Temple and Lehmann bounds for a sum of inverse powers in the g wave

In the continuum in three dimensions, H = −∇² + V(r) (ħ = 1, mass ½), with V(r) = −2/r − 0.25/r^(3/2). Bound the lowest level E with ℓ = 4, using N-term polynomials in r times r⁵ e^(−0.2r) or in r² times r⁵ e^(−0.004r²) as reduced radial functions. Errors are relative to the binding energy.

Bounds are rounded outwards (lower ones down, upper ones up), and Temple's parameter ρ is rounded down. Errors and the gap come from the printed numbers.

Temple's bound, E ≥ ⟨H⟩ − σ²/(ρ − ⟨H⟩) with σ² = ⟨H²⟩ − ⟨H⟩², follows from (H − E)(H − ρ) ≥ 0. It needs a ρ above ⟨H⟩ and no higher than the rest of this sector's spectrum. Interval arithmetic shows V + 20/r² ≥ −0.024345 + 0.0065074176/sinh²(0.032r) − 0.0633286656 sech²(0.032r). That Pöschl–Teller potential, a constant plus α²s(s − 1)/sinh²(αr) − α²b(b + 1) sech²(αr) with α = 0.032, s = 3.07 and b = 7.38, adds −α²(b − s − 2n)² to that constant for n nodes. It therefore has its second level at −0.024345 − (0.032·2.31)² ≈ −0.02981, so take ρ = −0.0299. For reference, node counting gives −0.0421415254 < E < −0.0421415253. The tables give the N-term Ritz upper bound, that state's variance and Temple bound, and Lehmann's lower bound. Brackets give errors from the middle of the node count's interval.

For u = r⁵ e^(−0.2r), Hu/u = −0.25/r^(3/2) − 0.04. ⟨1/r^(3/2)⟩ = 2431√10 √π/1638400 ≈ 0.00831649, so ⟨H⟩ ≈ −0.04207912. The square is 0.0625/r³ + 0.02/r^(3/2) + 0.0016, so ⟨H²⟩ ≈ 0.00000555556 + 0.00016632976 + 0.00160000000 ≈ 0.0017718853 and σ² ≈ 1.233×10⁻⁶. Temple subtracts (1.233×10⁻⁶)/0.01218 ≈ 0.0001012.
With u normalized and ru added, the matrices of 1, H and H² are S ≈ [[1, 27.5], [27.5, 825]], H ≈ [[−0.0420791, −1.14938], [−1.14938, −33.2962]] and G ≈ [[0.00177189, 0.0482082], [0.0482082, 1.36605]]. From the unrounded entries, Ritz's equation is λ² + 0.0697545477λ + 0.00116367342 ≈ 0. Lehmann's bound, the best Temple bound in the span, is the root below ρ of det(G − ρH − λ(H − ρS)), here λ² + 0.057726371λ + 0.00065671365 ≈ 0.
N | Ritz | its σ² | its Temple bound | Lehmann
1 | −0.042079 (0.15%) | 1.233×10⁻⁶ | −0.042181 (0.094%) | −0.042181 (0.094%)
2 | −0.042140249 (0.0030%) | 6.801×10⁻⁸ | −0.0421459 (0.010%) | −0.0421437 (0.0052%)
3 | −0.042141419 (0.00025%) | 1.08×10⁻⁸ | −0.04214231 (0.0019%) | −0.04214202 (0.0012%)
4 | −0.042141506 (0.000046%) | 2.99×10⁻⁹ | −0.04214176 (0.00056%) | −0.04214169 (0.00039%)
6 | −0.0421415240 (3.2×10⁻⁶%) | 4.12×10⁻¹⁰ | −0.042141558 (0.000077%) | −0.042141548 (0.000054%)
At N = 6 (60 ms), the Ritz state's innermost 1% of probability carries 85% of σ², and its outermost 1% carries 2%. The node count's ρ = −0.0291 would take Lehmann's bound to −0.042141546 (0.000049%).

For u = r⁵ e^(−0.004r²), Hu/u = −0.25/r^(3/2) − 2/r + 0.088 − 0.000064r². ⟨1/r^(3/2)⟩ ≈ 0.0084763288, ⟨1/r⟩ = 256√5/(7875√π) ≈ 0.041010916 and ⟨r²⟩ = 687.5, so ⟨H⟩ ≈ −0.04014091. The square is 0.0625/r³ + 1/r^(5/2) + 4/r² − 0.044/r^(3/2) − 0.352/r + 0.007744 + 0.000032√r + 0.000256r − 0.000011264r² + 0.000000004096r⁴, so ⟨H²⟩ ≈ 0.000005126 + 0.000378706 + 0.007111111 − 0.000372958 − 0.014435842 + 0.007744000 + 0.000161050 + 0.006561747 − 0.007744000 + 0.002288000 ≈ 0.001696940 and σ² ≈ 0.000085647. Temple subtracts 0.000085647/0.010241 ≈ 0.008363.
Adding r²u gives S ≈ [[1, 687.5], [687.5, 558594]], H ≈ [[−0.0401409, −27.7718], [−27.7718, −20961.4]] and G ≈ [[0.00169694, 1.16837], [1.16837, 859.973]]. From the unrounded entries, Ritz's equation is λ² + 0.0604813λ + 0.000816126 ≈ 0. Lehmann's is λ² + 0.0442207λ − 0.000190729 ≈ 0.
N | Ritz | its σ² | its Temple bound | Lehmann
1 | −0.04014 (4.7%) | 0.00008565 | −0.0486 (15%) | −0.0486 (15%)
2 | −0.04015 (4.7%) | 0.0000836 | −0.0484 (15%) | −0.0482 (14%)
3 | −0.04170 (1.0%) | 0.0000373 | −0.0449 (6.5%) | −0.0440 (4.4%)
4 | −0.04171 (1.0%) | 0.0000369 | −0.0449 (6.5%) | −0.0440 (4.4%)
6 | −0.04200 (0.34%) | 0.0000195 | −0.0437 (3.7%) | −0.04305 (2.2%)
8 | −0.042087 (0.13%) | 0.0000113 | −0.04302 (2.1%) | −0.04267 (1.3%)
At N = 8 (80 ms), the Ritz state's innermost 1% of probability carries 62% of σ², and its outermost 1% carries 4%.

With ρ = −0.0299, the tables give at best −0.042141548 ≤ E ≤ −0.0421415240, a gap of 0.000057%.